Testing seven moments of three qubits

X, Y, Z are Pauli matrices. Does any state have these means?
  (a) ⟨X₂Z₃⟩ = 0.4, ⟨Y₁Y₂⟩ = −0.4, ⟨Y₂Y₃⟩ = −0.4, ⟨X₁X₂Z₃⟩ = 0.2, ⟨X₁Z₂X₃⟩ = −0.4, ⟨Z₁X₂X₃⟩ = 0, ⟨Z₁Z₂Z₃⟩ = 0.4
  (b) ⟨X₂Z₃⟩ = −0.1, ⟨Y₁Y₂⟩ = 0.2, ⟨Y₂Y₃⟩ = 0, ⟨X₁X₂Z₃⟩ = 0.7, ⟨X₁Z₂X₃⟩ = −0.4, ⟨Z₁X₂X₃⟩ = 0.1, ⟨Z₁Z₂Z₃⟩ = 0.5
  (c) ⟨X₂Z₃⟩ = −0.7, ⟨Y₁Y₂⟩ = 0.7, ⟨Y₂Y₃⟩ = −0.5, ⟨X₁X₂Z₃⟩ = 0.7, ⟨X₁Z₂X₃⟩ = 0, ⟨Z₁X₂X₃⟩ = −0.1, ⟨Z₁Z₂Z₃⟩ = −0.4
  (d) ⟨X₂Z₃⟩ = 0.5, ⟨Y₁Y₂⟩ = −0.1, ⟨Y₂Y₃⟩ = −0.5, ⟨X₁X₂Z₃⟩ = −0.1, ⟨X₁Z₂X₃⟩ = 0.1, ⟨Z₁X₂X₃⟩ = 0.3, ⟨Z₁Z₂Z₃⟩ = 0.7

(a) For A = x₁·Z₁X₂ + x₂·X₁Z₂ + x₃·X₃ + x₄·Z₁Z₃ + x₅·iY₂Z₃ with real x, every state has ⟨A†A⟩ = xᵀMx ≥ 0. Here Mᵢⱼ is the real part of ⟨Oᵢ†Oⱼ⟩, for the operators O in A:
  M₁₁ = 1; M₁₂ = ⟨Y₁Y₂⟩; M₁₃ = ⟨Z₁X₂X₃⟩; M₁₄ = ⟨X₂Z₃⟩; M₁₅ = −⟨Z₁Z₂Z₃⟩
  M₂₂ = 1; M₂₃ = ⟨X₁Z₂X₃⟩; M₂₄ = 0; M₂₅ = ⟨X₁X₂Z₃⟩
  M₃₃ = 1; M₃₄ = 0; M₃₅ = ⟨Y₂Y₃⟩
  M₄₄ = 1; M₄₅ = 0
  M₅₅ = 1
With the given numbers, M = [[1, −0.4, 0, 0.4, −0.4], [−0.4, 1, −0.4, 0, 0.2], [0, −0.4, 1, 0, −0.4], [0.4, 0, 0, 1, 0], [−0.4, 0.2, −0.4, 0, 1]]. No principal 2 × 2 minor is negative. Completing squares,
  5xᵀMx = (1/5)(2x₁ + 5x₄)² + (1/5)(−2x₂ + 5x₃ − 2x₅)² + (1/105)(21x₁ − 10x₂ − 10x₅)² + (1/35805)(341x₂ − 79x₅)² + (1048/341)x₅².

No square has a negative coefficient, which proves nothing by itself. But the means are those of 3|↑↑↑⟩ + |↑↑↓⟩ + 2|↓↑↑⟩ − 2|↓↑↓⟩ + |↓↓↑⟩ + |↓↓↓⟩ (with Z = 1 on ↑), of squared norm 20.

(b) With the given numbers, M = [[1, 0.2, 0.1, −0.1, −0.5], [0.2, 1, −0.4, 0, 0.7], [0.1, −0.4, 1, 0, 0], [−0.1, 0, 0, 1, 0], [−0.5, 0.7, 0, 0, 1]]. Completing squares,
  10xᵀMx = (1/10)(−x₁ + 10x₄)² + (1/10)(x₁ − 4x₂ + 10x₃)² + (1/10)(−5x₁ + 7x₂ + 10x₅)² + (1/350)(59x₁ + 35x₂)² − (463/175)x₁².

The squared forms are independent, so a negative coefficient makes xᵀMx negative for some x, and no state has these means. For example, A = Z₁X₂ − 2X₁Z₂ − X₃ + 2iY₂Z₃ demands 10 − 4⟨Y₁Y₂⟩ − 2⟨Z₁X₂X₃⟩ − 4⟨Z₁Z₂Z₃⟩ + 4⟨X₁Z₂X₃⟩ − 8⟨X₁X₂Z₃⟩ − 4⟨Y₂Y₃⟩ ≥ 0, but 10 − 4·0.2 − 2·0.1 − 4·0.5 + 4·(−0.4) − 8·0.7 = −0.2.

(c) With the given numbers, M = [[1, 0.7, −0.1, −0.7, 0.4], [0.7, 1, 0, 0, 0.7], [−0.1, 0, 1, 0, −0.5], [−0.7, 0, 0, 1, 0], [0.4, 0.7, −0.5, 0, 1]]. Completing squares,
  10xᵀMx = (1/10)(−7x₁ + 10x₄)² + (1/10)(7x₁ + 10x₂ + 7x₅)² + (1/20)(2x₁ − 10x₃ − 9x₅)² + (1/20)(10x₃ − 19x₅)² − 17x₅².

No state has these means: A = 3Z₁X₂ − 3X₁Z₂ + X₃ + 2Z₁Z₃ + iY₂Z₃ demands 24 − 18⟨Y₁Y₂⟩ + 6⟨Z₁X₂X₃⟩ + 12⟨X₂Z₃⟩ − 6⟨Z₁Z₂Z₃⟩ − 6⟨X₁Z₂X₃⟩ − 6⟨X₁X₂Z₃⟩ + 2⟨Y₂Y₃⟩ ≥ 0, but 24 − 18·0.7 + 6·(−0.1) + 12·(−0.7) − 6·(−0.4) − 6·0.7 + 2·(−0.5) = −0.4.

(d) With the given numbers, M = [[1, −0.1, 0.3, 0.5, −0.7], [−0.1, 1, 0.1, 0, −0.1], [0.3, 0.1, 1, 0, −0.5], [0.5, 0, 0, 1, 0], [−0.7, −0.1, −0.5, 0, 1]]. Completing squares,
  10xᵀMx = (5/2)(x₁ + 2x₄)² + (1/10)(−x₁ + 10x₂ + x₃ − x₅)² + (1/740)(74x₁ + 31x₃ − 71x₅)² + (19/9916)(67x₃ − 15x₅)² + (178/67)x₅².

The means pass, and are those of 4|↑↑↑⟩ − |↑↑↓⟩ + |↑↓↑⟩ + |↑↓↓⟩ − |↓↑↑⟩, of squared norm 20.